# What squares of pair operators can't prove: one B–N π bond and one N–H σ bond of the molecule CC(O)B=N

The molecule C₂H₆BNO (SMILES CC(O)B=N, with its heavy atoms numbered from the left). Bond lengths in Å: B–N 1.24; N–H11 0.99. We keep 4 electrons in 4 localized RHF/6-31G* orbitals, and freeze the other 34. Filled in the mean field: 1 = σ(N–H11), 2 = π(B–N). Empty: 3 = π*(B–N), 4 = σ*(N–H11).

H = Σ h_pq E_pq + ½ Σ (pq|rs) (E_pq E_rs − δ_qr E_ps), where E_pq = a†_p↑ a_q↑ + a†_p↓ a_q↓. It is defined by these rounded integrals, in millihartree, with h_pq = h_qp and (pq|rs) = (qp|rs) = (rs|pq). Any others are zero.
h11 = −2576, h22 = −1901, h33 = −1200, h44 = −1445, h12 = 5, h13 = 4, h14 = −275, h23 = 377, h24 = 1, h34 = −2
(11|11) = 783, (11|22) = 490, (11|33) = 378, (11|44) = 699, (22|22) = 543, (22|33) = 453, (22|44) = 445, (33|33) = 475, (33|44) = 346, (44|44) = 696
(12|12) = 37, (13|13) = 25, (14|14) = 170, (23|23) = 114, (24|24) = 18, (34|34) = 14
(11|12) = −1, (11|13) = −3, (11|14) = 67, (11|23) = −154, (11|24) = −1, (22|12) = −1, (22|14) = 115, (22|23) = −99, (33|14) = 87, (33|23) = −4, (44|12) = −1, (44|13) = −2, (44|14) = 8, (44|23) = −135, (44|24) = −1
(12|13) = −29, (12|23) = 1, (12|24) = 22, (12|34) = −19, (13|24) = −18, (13|34) = 17, (14|23) = −52, (14|34) = −1, (23|24) = 1, (24|34) = −15

Proved bounds are rounded outwards, and gaps and percentages come from the printed numbers. Means, estimates and other approximate numbers below are rounded one at a time, so a list of them can miss its exact total in the last digit, and one that shows as zero may just be small.

A lower bound L on the lowest energy E of 4 electrons is proved by writing H − L as a sum of squares |A|² = A†A, plus terms that vanish for 4 electrons. Suppose that each A is a linear combination of annihilators and products of two annihilators, or is the adjoint of one. These are the D and Q conditions on the two-electron density matrix. How high can L be? It can't exceed the mean of H under any linear rule for taking means that gives 1 the mean 1, those vanishing terms the mean 0, and each such square a nonnegative mean, even if no state has those means. The aim is to build such a rule by hand, with as low an energy as possible, and then to find a square of another type that rules it out.

## How pairs couple

The mean-field determinant Φ = |2200⟩ has the energy −2·2576 − 2·1901 + 783 + 543 + 4·490 − 2·37 = −5742. Let P_pp = a_p↓ a_p↑ and P_pq = a_q↓ a_p↑ + a_p↓ a_q↑ remove singlet pairs, and let R_pq = (√2 a_q↑ a_p↑, a_q↓ a_p↑ + a_q↑ a_p↓, √2 a_q↓ a_p↓) remove a triplet pair. Write P12 for P_pq with p = 1 and q = 2, and so on. Each of these operators with p ≠ q is √2 times a normalized one.

H moves a normalized pair from the filled orbitals i, j to the empty orbitals a, b with the amplitude (ia|jb) + (ib|ja) for a singlet and (ia|jb) − (ib|ja) for a triplet, except that each doubly occupied orbital brings a factor 1/√2. Where that factor occurs once, we use 0.7, which keeps the numbers rational and just shrinks that excitation by 1%.

| singlet from | to 33 | to 34 | to 44 |
| --- | --- | --- | --- |
| 11 | 25 | 0 | 170 |
| 12 | 0 | −70 | 0 |
| 22 | 114 | 1.4 | 18 |

| triplet from | to 34 |
| --- | --- |
| 12 | 34 |

## A density matrix that no state has

In a real state, each excitation with the amplitude t has to be paid for with a probability t² of being excited. But pair operators can't tell whether several excitations share the same probability. Choose some filled orbitals and as many empty ones, and let Ω be Φ with all the electrons of the first moved into the second. Match the pairs in the first set one-to-one with those in the second, singlets with singlets and triplets with triplets, and let χ be the sum of those pair excitations of Φ, each with the sign that lowers the energy. Then take means with
ρ = (|Φ⟩⟨Φ| + t |χ⟩⟨Φ| + t |Φ⟩⟨χ| + t² |Ω⟩⟨Ω|)/(1 + t²).
With two or more orbitals in each set, this isn't a positive operator. But if A removes two electrons, with the vectors of coefficients x on the chosen filled pairs and y on the chosen empty ones, then |AΦ| ≥ |x|, |AΩ| ≥ |y| and |⟨Aχ|AΦ⟩| ≤ |x||y|. So the mean of |A|² is at least (|x| − t|y|)²/(1 + t²) ≥ 0. The same holds if A adds two, with x and y exchanged, and operators that add or remove one electron don't see χ at all. With v = −⟨χ|H|Φ⟩, which is the sum of the sizes of the matched amplitudes with each triplet counted three times, and Δ for the energy of Ω above Φ, the mean of H lies (2tv − t²Δ)/(1 + t²) below that in Φ. The best t makes this √(Δ²/4 + v²) − Δ/2. Of the choices that empty just one orbital, the table has only the main ones.

| emptied | filled | v for the best matching | Δ | lowering |
| --- | --- | --- | --- | --- |
| 1 | 4 | 170 | 2033 | 14.1 |
| 2 | 3 | 114 | 910 | 14.1 |
| 12 | 34 | 170 + 70 + 114 + 3·34 = 456 | 2979 | 68.2 |

The best choice has Ω = |0022⟩ and
χ = (−P44†P11 + 0.5 P34†P12 − P33†P22 − 0.5 R34†·R12) Φ.
The best t is the unrounded lowering divided by v, so take t = 0.15. The mean of H is then −5742 − 69.7725/1.0225 ≤ −5810.2, and no proof from these squares can give a higher L.

For comparison, diagonalizing gives E ≈ −5775.2, and solving the semidefinite program shows that the best such proof gives L ≈ −5817.2 (both computed, not proved). So the true correlation energy is about 33.2, these squares allow 75.2, and ρ accounts for 83% of the difference.

## Looking for a square that it makes negative

The flaw in ρ is that one rare event, Ω, supports many excitations at once. An operator that undoes one electron's excitation can see that, because it meets every pair excitation that this electron is part of. So try squares of A + Σ c B, where A is E_ia, or the spin vector S_ia = ½ a_i† σ a_a with σ the Pauli matrices, and each B is an excitation E_bj or S_bj. Here i and j are among the orbitals that Ω empties, and a and b among those that it fills. Leaving out the factor 1/(1 + t²), the mean of |E_ia|² is 2t², from Ω, that of |E_bj|² is 2, from Φ, and that of E_ia†E_bj is t m, where m = ⟨χ|E_ai E_bj|Φ⟩. Different B have no cross terms. The best coefficients are therefore c = −t m/2, and leave (2 − Σ m²/2) t². For spin vectors, with m = ⟨χ|S_ai·S_bj|Φ⟩, each 2 becomes 1.5.

| A | m | lowest mean, divided by t² |
| --- | --- | --- |
| E14 | −2 with E41, 4 with E32 | −8.00 |
| E23 | 4 with E41, −2 with E32 | −8.00 |

The lowest mean is exactly zero for the other choices of A, which are E13, E24, S13, S14, S23 and S24.

So ρ fails the G condition. Take the square |E14 + 0.15 E41 − 0.3 E32|². Its values in Φ, between Φ and χ, and in Ω are 0.225, −1.5 and 2, so its mean is
(0.225 − 3 t + 2 t²)/(1 + t²) ≈ −0.18.
A square can't have a negative mean in any state, so no state, pure or mixed, has the one- and two-electron density matrices of ρ.

## What such squares add to the proof

A square can raise L only if it is negative under every rule that reaches L, and it stays useful in a tight proof only if it is nearly zero in the true ground state. These can pull apart, so beside each of the most negative ones, up to five in all, try the same operators with the coefficients that make it smallest in the ground state. The last column is the rise in the best L when that one square is allowed too (computed, not proved).

| operator to square | mean with ρ | mean in the ground state | rise in L |
| --- | --- | --- | --- |
| E14 + 0.15 E41 − 0.3 E32 | −0.176 | 0.142 | 4.4 |
| E14 + 0.08 E41 − 0.04 E32 | −0.034 | 0.000 | 15.1 |
| E23 − 0.3 E41 + 0.15 E32 | −0.176 | 0.138 | 3.8 |
| E23 − 0.04 E41 + 0.12 E32 | −0.042 | 0.003 | 5.4 |

## Result

It is proved that squares of pair operators alone can't give a bound above −5810.2 for this Hamiltonian, which is about 35 millihartree below the computed E. With all the squares in the last table they would give about −5796.5, and with every square of a one-electron operator (the full G condition) about −5776.5.

# The same method for 6 electrons in 5 orbitals of hypofluorous acid with its F–O–H angle at 75°

Hypofluorous acid (FHO, SMILES OF), with its F–O–H angle set to 75°. Bond lengths in Å: O–F 1.38; O–H 0.97. We keep 6 electrons in 5 localized RHF/cc-pVDZ orbitals, and freeze the other 12. Filled in the mean field: 1 = σ(O–H), 2 = σ(O–F), 3 = sp(O). Empty: 4 = σ*(O–F), 5 = σ*(O–H). Only the repulsion integrals that round to at least 20 millihartree in size are kept, and the mean field of the others is included in h.

H = Σ h_pq E_pq + ½ Σ (pq|rs) (E_pq E_rs − δ_qr E_ps), where E_pq = a†_p↑ a_q↑ + a†_p↓ a_q↓. It is defined by these rounded integrals, in units of 10 millihartree, with h_pq = h_qp and (pq|rs) = (qp|rs) = (rs|pq). Any others are zero.
h11 = −408, h22 = −380, h33 = −403, h44 = −323, h55 = −262, h12 = −30, h13 = −32, h14 = −9, h15 = −57, h23 = −23, h24 = −50, h25 = −2, h34 = −8, h35 = −2, h45 = 5
(11|11) = 88, (11|22) = 52, (11|33) = 59, (11|44) = 58, (11|55) = 70, (22|22) = 80, (22|33) = 52, (22|44) = 72, (22|55) = 45, (33|33) = 91, (33|44) = 62, (33|55) = 50, (44|44) = 73, (44|55) = 48, (55|55) = 66
(12|12) = 3, (13|13) = 3, (14|14) = 4, (15|15) = 17, (23|23) = 3, (24|24) = 23, (34|34) = 7, (35|35) = 4, (45|45) = 2
(11|12) = 3, (11|13) = 4, (11|14) = 2, (11|15) = 10, (11|24) = 14, (11|34) = −2, (11|35) = 6, (22|12) = 4, (22|14) = 5, (22|15) = 8, (22|23) = 4, (22|24) = −8, (22|25) = 2, (22|34) = 7, (33|14) = −2, (33|15) = 17, (33|24) = 19, (33|34) = −2, (33|35) = −6, (33|45) = −2, (44|12) = 2, (44|14) = 3, (44|15) = 12, (44|23) = 3, (44|25) = 2, (44|34) = 4, (55|12) = 2, (55|14) = 2, (55|24) = 9, (55|35) = 5
(12|14) = 3, (12|34) = 2, (12|45) = 2, (13|15) = 3, (13|23) = −2, (13|34) = −2, (13|35) = 2, (14|25) = 2, (14|34) = 2, (14|45) = 2, (15|24) = 7, (15|35) = −2, (23|24) = 2, (23|34) = 5, (34|35) = −2

A lower bound L on the lowest energy E of 6 electrons is proved by writing H − L as a sum of squares |A|² = A†A, plus terms that vanish for 6 electrons. Suppose that each A is a linear combination of annihilators and products of two annihilators, or is the adjoint of one.

## How pairs couple

The mean-field determinant Φ = |22200⟩ has the energy −2·408 − 2·380 − 2·403 + 88 + 80 + 91 + 4·52 + 4·59 + 4·52 − 2·3 − 2·3 − 2·3 = −1489.

| singlet from | to 44 | to 45 | to 55 |
| --- | --- | --- | --- |
| 11 | 4 | 0 | 17 |
| 12 | 0 | 9 | 0 |
| 13 | 2.8 | 0 | −2.8 |
| 22 | 23 | 0 | 0 |
| 23 | 0 | 0 | 0 |
| 33 | 7 | −2.8 | 4 |

| triplet from | to 45 |
| --- | --- |
| 12 | −5 |
| 13 | 0 |
| 23 | 0 |

## A density matrix that no state has

Of the choices that empty just one orbital, the table has only the main ones.

| emptied | filled | v for the best matching | Δ | lowering |
| --- | --- | --- | --- | --- |
| 1 | 5 | 17 | 210 | 1.37 |
| 2 | 4 | 23 | 161 | 3.22 |
| 12 | 45 | 17 + 9 + 23 + 3·5 = 64 | 357 | 11.13 |
| 13 | 45 | 17 + 7 = 24 | 388 | 1.48 |
| 23 | 45 | 23 + 4 = 27 | 388 | 1.87 |

The best choice has Ω = |00222⟩ and
χ = (−P55†P11 − 0.5 P45†P12 − P44†P22 + 0.5 R45†·R12) Φ.
The best t is the unrounded lowering divided by v, so take t = 0.17. The mean of H is then −1489 − 11.4427/1.0289 ≤ −1500.12, and no proof from these squares can give a higher L.

For comparison, diagonalizing gives E ≈ −1495.34, and solving the semidefinite program shows that the best such proof gives L ≈ −1503.27 (both computed, not proved). So the true correlation energy is about 6.34, these squares allow 14.27, and ρ accounts for 60% of the difference.

## Looking for a square that it makes negative

| A | m | lowest mean, divided by t² |
| --- | --- | --- |
| E15 | −2 with E51, −4 with E42 | −8.00 |
| E24 | −4 with E51, −2 with E42 | −8.00 |

The lowest mean is exactly zero for the other choices of A, which are E14, E25, S14, S15, S24 and S25.

So ρ fails the G condition. Take the square |E15 + 0.17 E51 + 0.34 E42|². Its values in Φ, between Φ and χ, and in Ω are 0.289, −1.7 and 2, so its mean is
(0.289 − 3.4 t + 2 t²)/(1 + t²) ≈ −0.22.
A square can't have a negative mean in any state, so no state, pure or mixed, has the one- and two-electron density matrices of ρ.

## What such squares add to the proof

The last column is the rise in the best L when that one square is allowed too (computed, not proved).

| operator to square | mean with ρ | mean in the ground state | rise in L |
| --- | --- | --- | --- |
| E15 + 0.17 E51 + 0.34 E42 | −0.225 | 0.185 | 0.88 |
| E15 + 0.09 E51 + 0.05 E42 | −0.049 | 0.003 | 0.86 |
| E24 + 0.34 E51 + 0.17 E42 | −0.225 | 0.177 | 1.04 |
| E24 + 0.05 E51 + 0.14 E42 | −0.059 | 0.003 | 2.20 |

## Result

It is proved that squares of pair operators alone can't give a bound above −1500.12 for this Hamiltonian, which is about 48 millihartree below the computed E. With all the squares in the last table they would give about −1499.96, and with every square of a one-electron operator (the full G condition) about −1495.70.

# The same method for 6 electrons in 5 orbitals of hypofluorous acid with its F–O–H angle at 115°

Hypofluorous acid (FHO, SMILES OF), with its F–O–H angle set to 115°. Bond lengths in Å: O–F 1.38; O–H 0.97. We keep 6 electrons in 5 localized RHF/cc-pVDZ orbitals, and freeze the other 12. Filled in the mean field: 1 = σ(O–H), 2 = σ(O–F), 3 = sp(O). Empty: 4 = σ*(O–F), 5 = σ*(O–H). Only the repulsion integrals that round to at least 20 millihartree in size are kept, and the mean field of the others is included in h.

H = Σ h_pq E_pq + ½ Σ (pq|rs) (E_pq E_rs − δ_qr E_ps), where E_pq = a†_p↑ a_q↑ + a†_p↓ a_q↓. It is defined by these rounded integrals, in units of 10 millihartree, with h_pq = h_qp and (pq|rs) = (qp|rs) = (rs|pq). Any others are zero.
h11 = −407, h22 = −376, h33 = −400, h44 = −316, h55 = −259, h12 = −19, h13 = −33, h14 = −5, h15 = −63, h23 = −24, h24 = −55, h25 = 4, h34 = −6, h35 = 2, h45 = 1
(11|11) = 88, (11|22) = 50, (11|33) = 59, (11|44) = 55, (11|55) = 70, (22|22) = 79, (22|33) = 53, (22|44) = 73, (22|55) = 42, (33|33) = 92, (33|44) = 61, (33|55) = 51, (44|44) = 74, (44|55) = 46, (55|55) = 66
(12|12) = 3, (13|13) = 2, (14|14) = 4, (15|15) = 17, (23|23) = 3, (24|24) = 24, (34|34) = 6, (35|35) = 3, (45|45) = 2
(11|13) = 3, (11|15) = 11, (11|24) = 16, (11|25) = 2, (11|34) = −3, (11|35) = 5, (22|12) = 4, (22|14) = 4, (22|15) = 11, (22|23) = 4, (22|24) = −6, (22|25) = −2, (22|34) = 7, (22|35) = −2, (33|14) = −3, (33|15) = 16, (33|24) = 18, (33|25) = −3, (33|35) = −5, (33|45) = −5, (44|12) = 3, (44|14) = 3, (44|15) = 14, (44|23) = 3, (44|25) = −2, (44|34) = 5, (44|35) = −2, (55|15) = 2, (55|24) = 12, (55|25) = 2, (55|34) = −2, (55|35) = 4
(12|14) = 3, (12|15) = 2, (12|34) = 2, (12|45) = 2, (13|15) = 2, (13|34) = −2, (13|35) = 2, (14|34) = 2, (14|45) = 2, (15|24) = 6, (15|25) = −2, (15|35) = −2, (23|24) = 2, (23|34) = 4, (23|35) = −2, (24|45) = −2, (34|35) = −3

A lower bound L on the lowest energy E of 6 electrons is proved by writing H − L as a sum of squares |A|² = A†A, plus terms that vanish for 6 electrons. Suppose that each A is a linear combination of annihilators and products of two annihilators, or is the adjoint of one.

## How pairs couple

The mean-field determinant Φ = |22200⟩ has the energy −2·407 − 2·376 − 2·400 + 88 + 79 + 92 + 4·50 + 4·59 + 4·53 − 2·3 − 2·2 − 2·3 = −1475.

| singlet from | to 44 | to 45 | to 55 |
| --- | --- | --- | --- |
| 11 | 4 | 0 | 17 |
| 12 | 0 | 6 | −2.8 |
| 13 | 2.8 | 0 | −2.8 |
| 22 | 24 | 0 | 0 |
| 23 | 0 | 0 | 0 |
| 33 | 6 | −4.2 | 3 |

| triplet from | to 45 |
| --- | --- |
| 12 | −6 |
| 13 | 0 |
| 23 | 0 |

## A density matrix that no state has

Of the choices that empty just one orbital, the table has only the main ones.

| emptied | filled | v for the best matching | Δ | lowering |
| --- | --- | --- | --- | --- |
| 1 | 5 | 17 | 214 | 1.34 |
| 2 | 4 | 24 | 159 | 3.54 |
| 12 | 45 | 17 + 6 + 24 + 3·6 = 65 | 367 | 11.17 |
| 13 | 45 | 17 + 2.8 + 4.2 = 24 | 384 | 1.49 |
| 23 | 45 | 24 + 4.2 = 28.2 | 377 | 2.10 |

The best choice has Ω = |00222⟩ and
χ = (−P55†P11 − 0.5 P45†P12 − P44†P22 + 0.5 R45†·R12) Φ.
The best t is the unrounded lowering divided by v, so take t = 0.17. The mean of H is then −1475 − 11.4937/1.0289 ≤ −1486.17, and no proof from these squares can give a higher L.

For comparison, diagonalizing gives E ≈ −1481.23, and solving the semidefinite program shows that the best such proof gives L ≈ −1488.79 (both computed, not proved). So the true correlation energy is about 6.23, these squares allow 13.79, and ρ accounts for 65% of the difference.

## Looking for a square that it makes negative

| A | m | lowest mean, divided by t² |
| --- | --- | --- |
| E15 | −2 with E51, −4 with E42 | −8.00 |
| E24 | −4 with E51, −2 with E42 | −8.00 |

The lowest mean is exactly zero for the other choices of A, which are E14, E25, S14, S15, S24 and S25.

So ρ fails the G condition. Take the square |E15 + 0.17 E51 + 0.34 E42|². Its values in Φ, between Φ and χ, and in Ω are 0.289, −1.7 and 2, so its mean is
(0.289 − 3.4 t + 2 t²)/(1 + t²) ≈ −0.22.
A square can't have a negative mean in any state, so no state, pure or mixed, has the one- and two-electron density matrices of ρ.

## What such squares add to the proof

The last column is the rise in the best L when that one square is allowed too (computed, not proved).

| operator to square | mean with ρ | mean in the ground state | rise in L |
| --- | --- | --- | --- |
| E15 + 0.17 E51 + 0.34 E42 | −0.225 | 0.188 | 0.89 |
| E15 + 0.09 E51 + 0.04 E42 | −0.037 | 0.002 | 0.93 |
| E24 + 0.34 E51 + 0.17 E42 | −0.225 | 0.178 | 1.05 |
| E24 + 0.04 E51 + 0.15 E42 | −0.049 | 0.002 | 2.17 |

## Result

It is proved that squares of pair operators alone can't give a bound above −1486.17 for this Hamiltonian, which is about 49 millihartree below the computed E. With all the squares in the last table they would give about −1485.08, and with every square of a one-electron operator (the full G condition) about −1481.48.

# The same method for 6 electrons in 5 orbitals of hypofluorous acid with its F–O–H angle at 155°

Hypofluorous acid (FHO, SMILES OF), with its F–O–H angle set to 155°. Bond lengths in Å: O–F 1.38; O–H 0.97. We keep 6 electrons in 5 localized RHF/cc-pVDZ orbitals, and freeze the other 12. Filled in the mean field: 1 = σ(O–H), 2 = σ(O–F), 3 = sp(O). Empty: 4 = σ*(O–F), 5 = σ*(O–H). Only the repulsion integrals that round to at least 20 millihartree in size are kept, and the mean field of the others is included in h.

H = Σ h_pq E_pq + ½ Σ (pq|rs) (E_pq E_rs − δ_qr E_ps), where E_pq = a†_p↑ a_q↑ + a†_p↓ a_q↓. It is defined by these rounded integrals, in units of 10 millihartree, with h_pq = h_qp and (pq|rs) = (qp|rs) = (rs|pq). Any others are zero.
h11 = −417, h22 = −374, h33 = −386, h44 = −310, h55 = −251, h12 = −18, h13 = −32, h14 = −7, h15 = −59, h23 = −19, h24 = −60, h25 = 17, h34 = −3, h35 = 6
(11|11) = 86, (11|22) = 51, (11|33) = 62, (11|44) = 54, (11|55) = 67, (22|22) = 75, (22|33) = 55, (22|44) = 74, (22|55) = 40, (33|33) = 90, (33|44) = 59, (33|55) = 51, (44|44) = 77, (44|55) = 42, (55|55) = 66
(12|12) = 5, (13|13) = 4, (14|14) = 5, (15|15) = 15, (23|23) = 3, (24|24) = 24, (25|25) = 3, (34|34) = 4, (35|35) = 2, (45|45) = 2
(11|12) = −3, (11|13) = −2, (11|14) = −2, (11|15) = 14, (11|23) = −2, (11|24) = 18, (11|34) = −4, (11|45) = −4, (22|12) = 6, (22|14) = 4, (22|15) = 9, (22|23) = 3, (22|24) = −3, (22|25) = −6, (22|34) = 4, (22|35) = −3, (33|13) = 6, (33|15) = 14, (33|23) = 2, (33|24) = 18, (33|25) = −5, (33|45) = −7, (44|12) = 5, (44|14) = 3, (44|15) = 12, (44|23) = 2, (44|24) = −2, (44|25) = −6, (44|34) = 4, (44|35) = −2, (44|45) = −2, (55|12) = −5, (55|14) = −3, (55|24) = 12, (55|25) = 4, (55|34) = −3, (55|35) = 3, (55|45) = −3
(12|13) = −2, (12|14) = 4, (12|15) = 3, (12|34) = 2, (12|35) = −2, (13|14) = −2, (13|45) = −2, (14|34) = 2, (14|35) = −2, (14|45) = 2, (15|24) = 6, (15|25) = −4, (15|45) = −3, (23|34) = 3, (23|35) = −2, (24|45) = −4, (34|35) = −2

A lower bound L on the lowest energy E of 6 electrons is proved by writing H − L as a sum of squares |A|² = A†A, plus terms that vanish for 6 electrons. Suppose that each A is a linear combination of annihilators and products of two annihilators, or is the adjoint of one.

## How pairs couple

The mean-field determinant Φ = |22200⟩ has the energy −2·417 − 2·374 − 2·386 + 86 + 75 + 90 + 4·51 + 4·62 + 4·55 − 2·5 − 2·4 − 2·3 = −1455.

| singlet from | to 44 | to 45 | to 55 |
| --- | --- | --- | --- |
| 11 | 5 | 0 | 15 |
| 12 | 0 | 6 | −5.6 |
| 13 | 2.8 | −2 | 0 |
| 22 | 24 | 0 | 3 |
| 23 | 0 | 0 | 0 |
| 33 | 4 | −2.8 | 2 |

| triplet from | to 45 |
| --- | --- |
| 12 | −6 |
| 13 | −2 |
| 23 | 0 |

## A density matrix that no state has

Of the choices that empty just one orbital, the table has only the main ones.

| emptied | filled | v for the best matching | Δ | lowering |
| --- | --- | --- | --- | --- |
| 2 | 4 | 24 | 156 | 3.61 |
| 12 | 45 | 15 + 6 + 24 + 3·6 = 63 | 386 | 10.02 |
| 13 | 45 | 15 + 2 + 4 + 3·2 = 27 | 369 | 1.97 |
| 23 | 45 | 24 + 2.8 = 26.8 | 336 | 2.12 |

The best choice has Ω = |00222⟩ and
χ = (−P55†P11 − 0.5 P45†P12 − P44†P22 + 0.5 R45†·R12) Φ.
The best t is the unrounded lowering divided by v, so take t = 0.16. The mean of H is then −1455 − 10.2784/1.0256 ≤ −1465.02, and no proof from these squares can give a higher L.

For comparison, diagonalizing gives E ≈ −1461.21, and solving the semidefinite program shows that the best such proof gives L ≈ −1468.08 (both computed, not proved). So the true correlation energy is about 6.21, these squares allow 13.08, and ρ accounts for 55% of the difference.

## Looking for a square that it makes negative

| A | m | lowest mean, divided by t² |
| --- | --- | --- |
| E15 | −2 with E51, −4 with E42 | −8.00 |
| E24 | −4 with E51, −2 with E42 | −8.00 |

The lowest mean is exactly zero for the other choices of A, which are E14, E25, S14, S15, S24 and S25.

So ρ fails the G condition. Take the square |E15 + 0.16 E51 + 0.32 E42|². Its values in Φ, between Φ and χ, and in Ω are 0.256, −1.6 and 2, so its mean is
(0.256 − 3.2 t + 2 t²)/(1 + t²) ≈ −0.20.
A square can't have a negative mean in any state, so no state, pure or mixed, has the one- and two-electron density matrices of ρ.

## What such squares add to the proof

The last column is the rise in the best L when that one square is allowed too (computed, not proved).

| operator to square | mean with ρ | mean in the ground state | rise in L |
| --- | --- | --- | --- |
| E15 + 0.16 E51 + 0.32 E42 | −0.200 | 0.174 | 0.74 |
| E15 + 0.07 E51 + 0.04 E42 | −0.031 | 0.005 | 0.06 |
| E24 + 0.32 E51 + 0.16 E42 | −0.200 | 0.165 | 1.03 |
| E24 + 0.04 E51 + 0.16 E42 | −0.047 | 0.006 | 1.11 |

## Result

It is proved that squares of pair operators alone can't give a bound above −1465.02 for this Hamiltonian, which is about 38 millihartree below the computed E. With all the squares in the last table they would give about −1466.13, and with every square of a one-electron operator (the full G condition) about −1461.57.